Exactly solvable pieces for the spin-1 Heisenberg model on a bond-depleted body-centred cubic lattice, J = (1/2, 1/3, 2/3, −1)

Spins 1 sit on an infinite body-centred cubic lattice with 9/20 of its bonds removed. Its 3D cell has five sites (A1, A2, B1, B2, C), and B2(−1,0,0) is B2 shifted by (−1,0,0) cells. Each cell's eleven bonds form four symmetry classes:
class 1, J₁ = 1/2: A1–B2, A1–B2(−1,0,0), A1–B2(0,1,0), A2–B1, A2–B1(1,0,0), A2–B1(0,−1,0) (making sheets)
class 2, J₂ = 1/3: A1–C, A2–C(1,1,2) (making three-site paths)
class 3, J₃ = 2/3: A1–B1, A2–B2 (making dimers)
class 4, J₄ = −1: B1–B2(0,1,1) (making dimers)
H = Σ J Sᵢ·Sⱼ counts each bond once, with ħ = 1. Bound the ground-state energy per site, e.

Decimal bounds are rounded outwards (lower ones down, upper ones up). Gaps and percentages come from the printed numbers.

Let cₖ be the mean of ⟨S·S⟩ over class k. The classes have 6/5, 2/5, 2/5 and 1/5 bonds per site, so e = (3/5)c₁ + (2/15)c₂ + (4/15)c₃ − (1/5)c₄. An operator inequality on a small piece, averaged over its symmetry copies, constrains c₁, c₂, c₃ and c₄ in any state. Minimizing e under such constraints gives a lower bound. A piece's sites are numbered as listed, and a sum of spins shares its letter with its quantum number.

Single bonds allow −2 ≤ c₁, c₂, c₃, c₄ ≤ 1, so e ≥ −11/5, with the optimum c = (−2, −2, −2, 1).

Stars.
(a) On the three-arm star {A1, B1, B2, C}, K = S₂+S₃+S₄ and T = S₁+K give S₁·K = (1/2)T(T+1) − (1/2)K(K+1) − 1, with minimum −4 at (K, T) = (3, 2) (next −3 at (2, 1), then −2 at (1, 0)). Its bonds 1–3 (class 1), 1–4 (class 2) and 1–2 (class 3) give c₁ + c₂ + c₃ ≥ −4, which the last optimum's −6 violates.
(b) On the four-arm star {A1, B1, B2, B2(−1,0,0), B2(0,1,0)}, K = S₂+S₃+S₄+S₅ and T = S₁+K give S₁·K = (1/2)T(T+1) − (1/2)K(K+1) − 1, with minimum −5 at (K, T) = (4, 3) (next −4 at (3, 2), then −3 at (2, 1)). Its bonds 1–3, 1–4, 1–5 (class 1) and 1–2 (class 3) give 3c₁ + c₃ ≥ −5, which the last optimum's −8 violates.
(c) The four-arm star {A1, B1, B2, C, B2(−1,0,0)} has the levels of (b). Its bonds 1–3, 1–5 (class 1), 1–4 (class 2) and 1–2 (class 3) give 2c₁ + c₂ + c₃ ≥ −5, which the last optimum's −8 violates.
By c₄ ≤ 1, (a), (b) and (c), e = (1/5)(−c₄) + (1/15)(c₁ + c₂ + c₃) + (2/15)(3c₁ + c₃) + (1/15)(2c₁ + c₂ + c₃) ≥ −1/5 − 4/15 − 2/3 − 1/3 = −22/15, now at c = (−1, −1, −2, 1).

Complete multipartite pieces.
(d) On the square {A1, A2, B1, B2} (opposite corners first), K = S₁+S₂, L = S₃+S₄ and T = K+L give K·L = (1/2)T(T+1) − (1/2)L(L+1) − (1/2)K(K+1), with minimum −6 at (K, L, T) = (2, 2, 0) (next −5 at (2, 2, 1)). Its bonds 1–4, 2–3 (class 1) and 1–3, 2–4 (class 3) give 2c₁ + 2c₃ ≥ −6, which the last optimum's −6 just meets.
They gain nothing, as c = (−1, −1, −2, 1) still satisfies the one inequality kept for these pieces.

Trial states give upper bounds.
Put B1, B2 and C down and A1 and A2 up in every cell. Then 6 of 6, 2 of 2, 2 of 2 and 0 of 1 bonds are antiparallel, so c = (−1, −1, −1, 1) and e ≤ −6/5 = −1.2.
On each antiparallel bond, with i up and j down, now apply exp(−2iθ SˣᵢSʸⱼ), and write s = sin θ, u = cos θ. These gates commute, and a partner of spin S shortens a site's mean spin by u^(2S). Summing 2S over a site's partners gives m = 10 (A1, A2), 8 (B1, B2) and 4 (C). With g = uᵐ⁻¹, a gated bond's ⟨S·S⟩ is multiplied by gᵢgⱼ + s(gᵢ + gⱼ), and any other's by u^(2S) for each partner that its ends don't share:
  c₁ = −u¹⁶ − su⁷ − su⁹
  c₂ = −u¹² − su³ − su⁹
  c₃ = −u¹⁶ − su⁷ − su⁹
  c₄ = u¹⁶
At s = 0.1, c ≈ (−1.11487, −1.13556, −1.11487, 0.92274) and e ≤ −1.3021.

Each row keeps the pieces above it, except in the last column. Gaps run from the exact fractions above to the −1.3021 of the gated state, relative to its magnitude.
pieces added | inequalities kept for these pieces (the strongest for each left side) | e ≥ | gap | e ≥ from these and single bonds
single bonds | 8 | −2.2000 | 69% | −2.2000
stars | 19 | −1.4667 | 13% | −1.4667
complete multipartite pieces | 1 | −1.4667 | 13% | −1.9334
The last column also rests on:
  for complete multipartite pieces, e = (1/3)c₁ + (2/15)c₂ + (1/5)(−c₄) + (2/15)(2c₁ + 2c₃) ≥ −2/3 − 4/15 − 1/5 − 4/5 = −29/15
Of the inequalities kept in all rows together, 16 aren't printed above, as no bound in the table needs them.

So −1.4667 ≤ e ≤ −1.3021. The gated state leaves slack 0.0773 in c₄ ≤ 1, 0.6347 in (a), 0.5405 in (b) and 0.5198 in (c). Multiplied by 1/5, 1/15, 2/15 and 1/15, that is 9%, 26%, 44% and 21% of the gap of 0.1646. With e ≤ −1.3021, the inequalities above force c₁ ≤ −0.647; c₂ ≤ 0.235; c₄ ≥ 0.177.

Varying J₃ alone also uses:
  3c₁ ≥ −4, from equal weights on the three-arm star {A1, B2, B2(−1,0,0), B2(0,1,0)}
  3c₁ + c₂ ≥ −5, from equal weights on the four-arm star {A1, B2, C, B2(−1,0,0), B2(0,1,0)}
  3c₁ + c₂ + c₃ ≥ −6, from equal weights on the five-arm star {A1, B1, B2, C, B2(−1,0,0), B2(0,1,0)}
The bound is then a broken line:
J₃ | optimal c | e ≥
0 to 1/2 | (−4/3, −1, −1, 1) | −17/15 − (2/5)J₃
1/2 to 2 | (−1, −1, −2, 1) | −14/15 − (4/5)J₃